The 5gπ level of NaLi¹³⁺ at R = 0.6 bohr

An electron in ℝ³ has H = −½Δ − 11/r_A − 3/r_B in atomic units, with A and B fixed 0.6 apart. In ξ = (r_A+r_B)/0.6 and η = (r_B−r_A)/0.6, 5gπ has axial angular momentum m = 1, no node in ξ and 3 nodes in η. We enclose the 5gπ eigenvalue E.

Bounds are rounded outwards (lower ones down, upper ones up). Gaps and percentages come from the printed numbers, unless stated otherwise.

At R = 0 the level is the 5g state of charge 14, at −98/25. 2pπ, 3dπ, 4fπ and 5gπ never cross, so at large R they end at −121/8 (n = 2 on A), −121/18 (n = 3 on A), −121/32 (n = 4 on A) and −121/50 (n = 5 on A), 5gπ with parabolic numbers n₁ = 0, n₂ = 3. The united-atom series −98/25 − (238/1875)R² estimates −3.96570, without proof.

With E = −(50/9)p², 2r_Ar_B(H−E) splits into
X = −∂(ξ²−1)∂ + 1/(ξ²−1) + p²(ξ²−1) − 8.4ξ on ξ > 1 and Y = −∂(1−η²)∂ + 1/(1−η²) + p²(1−η²) − 4.8η on |η| < 1.
Let α be X's lowest eigenvalue, and β Y's fourth. Both grow with p, and they cancel at the p of 5gπ. So any p and λ with α ≥ λ ≥ −β prove E ≥ −(50/9)p², and the reverse inequalities prove the reverse.

For a lower bound take p = 0.85 and λ = −20.45, and put ν = 8.4/2p = 84/17 and x = 1.7(ξ−1). Expand in Laguerre functions, f = √x e^(−x/2) Σ cₖLₖ⁽¹⁾(x), whose squared norms go as the binomials C(k+1,1). X is the diagonal 3.4(k+1) − ν(ν−1) − 8.4, plus D†D with D = x d/dx + x/2 − 67/17, minus 0.85/(x+3.4). D†D is a sum of squares that link neighbouring k. The last term is −1/4 plus more squares, since f²x/(x+3.4) is the minimum of (f−d)² + xd²/3.4 over a second series d with coefficients dₖ. Dropping the squares that reach k ≥ 3 can only lower X + 20.45. It leaves a diagonal tail ≥ 5.92 and this form, exact in the proof and rounded here:
−4.274c₀² − 1.748c₁² + 7.578c₂² + (3.441c₀ + 2c₁)² + 2(2.441c₁ + 3c₂)² + 0.25(c₀ − d₀)² + 0.5(c₁ − d₁)² + 0.75(c₂ − d₂)² + 0.1471(d₀ − d₁)² + 0.4412(d₁ − d₂)².
Gaussian elimination, here and below on the exact form, gives the pivots 0.397 (d₀), 7.66 (c₀), 1.03 (d₁), 8.32 (c₁), 0.999 (d₂), 0.348 (c₂). Each negative one counts an eigenvalue under λ, and with no negative pivot, α ≥ −20.45.

On series Σ (2l+1)uₗPₗ⁽¹⁾(η) of associated Legendre functions, Y − 20.45 has the form Σ C(l+1,2)[(2l+1)(l²+l−25.25)uₗ² + 4.8(l+2)(uₗ−uₗ₊₁)² + 0.7225(l+2)(l+3)(uₗ−uₗ₊₂)²/(2l+3)]. Dropping the squares that reach l ≥ 8 leaves a tail ≥ 46.75 and this symmetric 7×7 band matrix:
l | diagonal | to l+1 | to l+2 | pivot
1 | −53.62 | −14.4 | −1.734 | −53.6
2 | −210.6 | −57.6 | −6.193 | −207
3 | −338.7 | −144 | −14.45 | −323
4 | −6.721 | −288 | −27.59 | 56.2
5 | 1637 | −504 | −46.68 | 225
6 | 5911 | −806.4 | – | 4068
7 | 13768 | – | – | 13541
With 3 negative pivots, β ≥ 20.45 and E ≥ −(50/9)(0.85)² ≥ −4.02.

For an upper bound keep every square, but set the coefficients with k ≥ 3 or l ≥ 8 to zero, which can only raise α and β. At p = 0.835, λ = −20.6 and ν = 840/167, X + 20.6 gives
−4.980c₀² − 3.281c₁² + 5.099c₂² + (3.530c₀ + 2c₁)² + 2(2.530c₁ + 3c₂)² + 3(1.530c₂)² + 0.25(c₀ − d₀)² + 0.5(c₁ − d₁)² + 0.75(c₂ − d₂)² + 0.1497(d₀ − d₁)² + 0.4491(d₁ − d₂)² + 0.8982d₂²,
which is about −0.52 at (d₀, c₀, d₁, c₁, d₂, c₂) = (−1, −2, 1, 2, 0, −1), so α < −20.6. Y − 20.6 gives Σ C(l+1,2)[(2l+1)(l²+l−25.4)uₗ² + 4.8(l+2)(uₗ−uₗ₊₁)² + 0.697225(l+2)(l+3)(uₗ−uₗ₊₂)²/(2l+3)]:
l | diagonal | to l+1 | to l+2 | pivot
1 | −54.13 | −14.4 | −1.673 | −54.1
2 | −213.0 | −57.6 | −5.976 | −209
3 | −345.6 | −144 | −13.94 | −330
4 | −21.40 | −288 | −26.62 | 40.2
5 | 1610 | −504 | −45.05 | −367
6 | 5939 | −806.4 | – | 7221
7 | 15016 | – | – | 14950
With 4 negative pivots, β < 20.6 and E < −3.87.

Keeping N Laguerre and L Legendre terms, and tuning p, gives these bounds on E. The spreads are the distances between the two bounds on α, and on β, at the true p.
N | L | α spread | β spread | lower | upper | gap/(−E) | time
0 | 0 | – | – | −6.64 | none | – | 7 ms
2 | 5 | 4 | 0.5 | −4.34 | −3.33 | 25% | 8 ms
3 | 7 | 0.5 | 0.0003 | −4.000 | −3.905 | 2.4% | 10 ms
4 | 7 | 0.004 | 0.0003 | −3.96699 | −3.96616 | 0.021% | 8 ms
5 | 7 | 3×10⁻⁵ | 0.0003 | −3.966730 | −3.966667 | 0.0016% | 9 ms
5 | 9 | 3×10⁻⁵ | 2×10⁻⁸ | −3.9666731 | −3.9666681 | 0.00013% | 9 ms
6 | 9 | 1×10⁻⁶ | 2×10⁻⁸ | −3.96667154 | −3.96667134 | 5.0×10⁻⁶% | 6 ms
The first row, with no squares, solves 4p + 4.2/p − 17.64/p² = −6.55. With long cuts but one whole group of squares omitted, the bound is −5.14 without 4.8(1−η) (30% too low), −4.85 without D†D (22% too low), −4.037 without p²(1−η²) (1.8% too low) and −3.997 without the differences of the dₖ (0.76% too low). The estimate −3.96570 was 0.024% too high.

Uncertified, the eigenfunctions of X and Y for 5gπ have ⟨ξ⟩ = 5.292, ⟨ξ²⟩ = 31.06, ⟨η⟩ = −0.053 and ⟨η²⟩ = 0.480. So ⟨1/r_A⟩ = (10/3)(5.292 − 0.053)/(31.06 − 0.480) = 0.571, ⟨1/r_B⟩ = (10/3)(5.292 + 0.053)/(31.06 − 0.480) = 0.583. Their unrounded values give ⟨−½Δ⟩ = 4.06 and, by the virial theorem, dE/dR = −0.16.

Stretching NaLi¹³⁺ in 5gπ, cuts that reach a gap of 0.01% before rounding give:
R | p | N | L | E
0.3 | 0.42 | 5 | 6 | [−3.9317, −3.9314]
0.6 | 0.84 | 5 | 7 | [−3.9668, −3.9666]
1 | 1.4 | 4 | 8 | [−4.0528, −4.0525]
1.5 | 2.2 | 4 | 9 | [−4.2089, −4.2088]
2.5 | 3.7 | 4 | 10 | [−4.3709, −4.3705]
5 | 6.6 | 4 | 13 | [−3.4856, −3.4853]
At R = 2.5 the level is below both its limits, so neither −98/25 nor −121/50 bounds it from below.